Electrons at fillings 2/9, 2/5 and 5/7 of bilayer graphene's N = 2 Landau level, with softened Coulomb repulsion

Spin-polarized electrons on the infinite plane are confined to bilayer graphene's N = 2 Landau level, with ν particles per flux quantum. Lengths are in magnetic lengths ℓ, and energies in e²/ℓ. The Coulomb law is softened over a length 1.5. The pair potential is v(r) = 1/√(r² + 2.25), with transform v̂(k) = 2π exp(−1.5k)/k. The level's form factor is F = 1 − (1/2)x + (1/16)x², with x = k². We bound ε, the least interaction energy per particle less the uniform mean field, in this projected model.

Bounds are rounded outwards: lower ones and their terms down, and upper ones (the trial states' energies) up. Gaps and percentages come from the printed numbers.

The guiding centres Rⱼ have a structure factor s = ⟨|Σⱼ exp(ik·Rⱼ)|²⟩/N ≥ 0, averaged over angles and without the mean density's peak. Write x = k² and [f] = ∫s f exp(−x/2) dx. A particle has on average aₘ = 2ν − 2(−1)ᵐ + [Lₘ] ≥ 0 partners of relative angular momentum m, with Laguerre's Lₘ(x). The statistics make aₘ = 0 for even m. Pairs of holes can't be negative in number either, so aₘ ≥ 8 − 4/ν for odd m. With U = (1 − (1/2)x + (1/16)x²)² v̂/(4π), ε = ε₀ + [U]/2, where ε₀ = −½∫U exp(−x/2) dx = −0.20061, rounded down. Since s ≥ 0, any W ≤ U has [W] ≤ [U]. A certificate is a W whose moment the constraints bound from below. Interval arithmetic proves each inequality for all x > 0.

Those are the pair constraints. For three-fermion operators O, ⟨O†O + OO†⟩ ≥ 0 gives matrix conditions on the same unknowns. T2 is for a pair with odd m and a hole with angular momentum j about it, up to some m + j. Its diagonal is aₘ/4 + [ψ] ≥ 1, where ψ = 2(i!/(i + l)!) xˡ Lᵢ⁽ˡ⁾(x)² exp(−x/2), i = min(m, j) and l = |m − j|. T1 is for three particles, up to some total angular momentum, and starts with 3a₁ + a₃ ≥ 16 − 16/(3ν).

ν = 2/9.
W = 0.03123L₀ + 0.01888L₁ + 0.00995L₂ + 0.00461L₃ + 0.00177L₄ + 0.00051L₅ = 0.06695 − 0.06224x + 0.0395x²/2 − 0.01679x³/6 + 0.00432x⁴/24 − 0.00051x⁵/120 ≤ U

x | 0.5 | 1 | 1.7 | 4 | 6 | 10 | 14.3
U | 0.1435 | 0.0353 | 0.0059 | 0 | 0.0003 | 0.0070 | 0.0200
W | 0.0404 | 0.0218 | 0.0059 | −0.0034 | 0.0003 | −0.0038 | 0.0182

So [W] = 0.0379 − 0.1339ν + 0.01888a₁ + 0.00461a₃ + 0.00051a₅, and ε ≥ −0.20061 + 0.00407 = −0.19654.

ν = 2/5. No short certificate was found that gains much.

ν = 5/7.
W = 0.01286L₀ + 0.007L₁ + 0.00313L₂ + 0.00101L₃ + 0.00026L₄ + 0.00005L₅ = 0.02431 − 0.01758x + 0.00822x²/2 − 0.00255x³/6 + 0.00051x⁴/24 − 0.00005x⁵/120 ≤ U

x | 0.5 | 1 | 2.2 | 4 | 7.8 | 10 | 15 | 20.1
U | 0.1435 | 0.0353 | 0.0015 | 0 | 0.0022 | 0.0070 | 0.0221 | 0.0351
W | 0.0165 | 0.0104 | 0.0015 | −0.0024 | 0.0022 | 0.0053 | 0.0104 | −0.0183

So [W] ≥ 0.00099 + 0.007(a₁ − 12/5) + 0.00101(a₃ − 12/5) + 0.00005(a₅ − 12/5), and ε ≥ −0.20061 + 0.00049 = −0.20012.

Upper bounds come from Hartree–Fock states. Uniform occupation gives νε₀, and each density wave adds its direct energy less its exchange.

State | ν = 2/9 | ν = 2/5 | ν = 5/7
uniform occupation | −0.0445 | −0.0802 | −0.1432
stripes | −0.1650 (period 5.7) | −0.1790 (period 5.1) | −0.1890 (period 5.4)
triangular Wigner crystal | −0.1843 | −0.1864 | −0.1947 (of holes)
triangular crystal of 2-particle bubbles | −0.1653 | −0.1852 | −0.1911 (of holes)
triangular crystal of 3-particle bubbles | −0.1338 | −0.1780 | −0.1832 (of holes)
triangular crystal of 4-particle bubbles | – | −0.1667 | −0.1733 (of holes)

Optimized lower bounds follow, first from the pair constraints up to a given m, and last with one group of them left out.

Constraints | ν = 2/9 | ν = 2/5 | ν = 5/7 | Time
s ≥ 0 alone | −0.2007 | −0.2007 | −0.2007 | –
m ≤ 1 | −0.2003 | −0.2007 | −0.2006 | 0.04 s
m ≤ 3 | −0.1978 | −0.2005 | −0.2002 | 0.05 s
m ≤ 5 | −0.1966 | −0.2004 | −0.2001 | 0.05 s
m ≤ 7 | −0.1964 | −0.2004 | −0.2001 | 0.06 s
m ≤ 11 | −0.1963 | −0.2004 | −0.2001 | 0.08 s
m ≤ 15 | −0.1962 | −0.2004 | −0.2001 | 0.1 s
m ≤ 19 | −0.1962 | −0.2004 | −0.2001 | 0.1 s
pairs and T1 to 15 | −0.1962 | −0.2003 | −0.2001 | 0.2 s
pairs and T2 to 4 | −0.1962 | −0.2004 | −0.2001 | 0.1 s
pairs and T2 to 10 | −0.1959 | −0.1993 | −0.1997 | 0.4 s
pairs and T1 to 15 and T2 to 16 | −0.1948 | −0.1985 | −0.1992 | 0.9 s
m ≤ 19 without the statistics' zeros | −0.1963 | −0.2004 | −0.2001 | –
m ≤ 19 without aₘ ≥ 0 | −0.2006 | −0.2006 | −0.2001 | –
m ≤ 19 without hole pairs | – | – | −0.2007 | –

With gaps relative to the best trial state's gain over uniform occupation:
At ν = 2/9, −0.1948 ≤ ε ≤ −0.1843 (7.5%); T1 and T2 close 12% of the gap that pairs leave.
At ν = 2/5, −0.1985 ≤ ε ≤ −0.1864 (11%); T1 and T2 close 14% of the gap that pairs leave.
At ν = 5/7, −0.1992 ≤ ε ≤ −0.1947 (8.7%); T1 and T2 close 17% of the gap that pairs leave.

The first amplitudes at the relaxations' optima are uncertified, and 0 means under 0.0005. They're left out for ν = 2/5.

m | 1 | 3 | 5 | 7
pseudopotential Vₘ | 0.323 | 0.254 | 0.211 | 0.183
ν = 2/9: aₘ with pair constraints | 0 | 0 | 0 | 3.39
with T1 and T2 | 0 | 0 | 1.21 | 0.74
in the best trial state | 0.03 | 0.31 | 1.03 | 1.64
ν = 5/7: aₘ with pair constraints | 2.40 | 2.40 | 3.49 | 3.83
with T1 and T2 | 2.40 | 2.73 | 3.13 | 2.65
in the best trial state | 2.45 | 2.76 | 3.12 | 3.10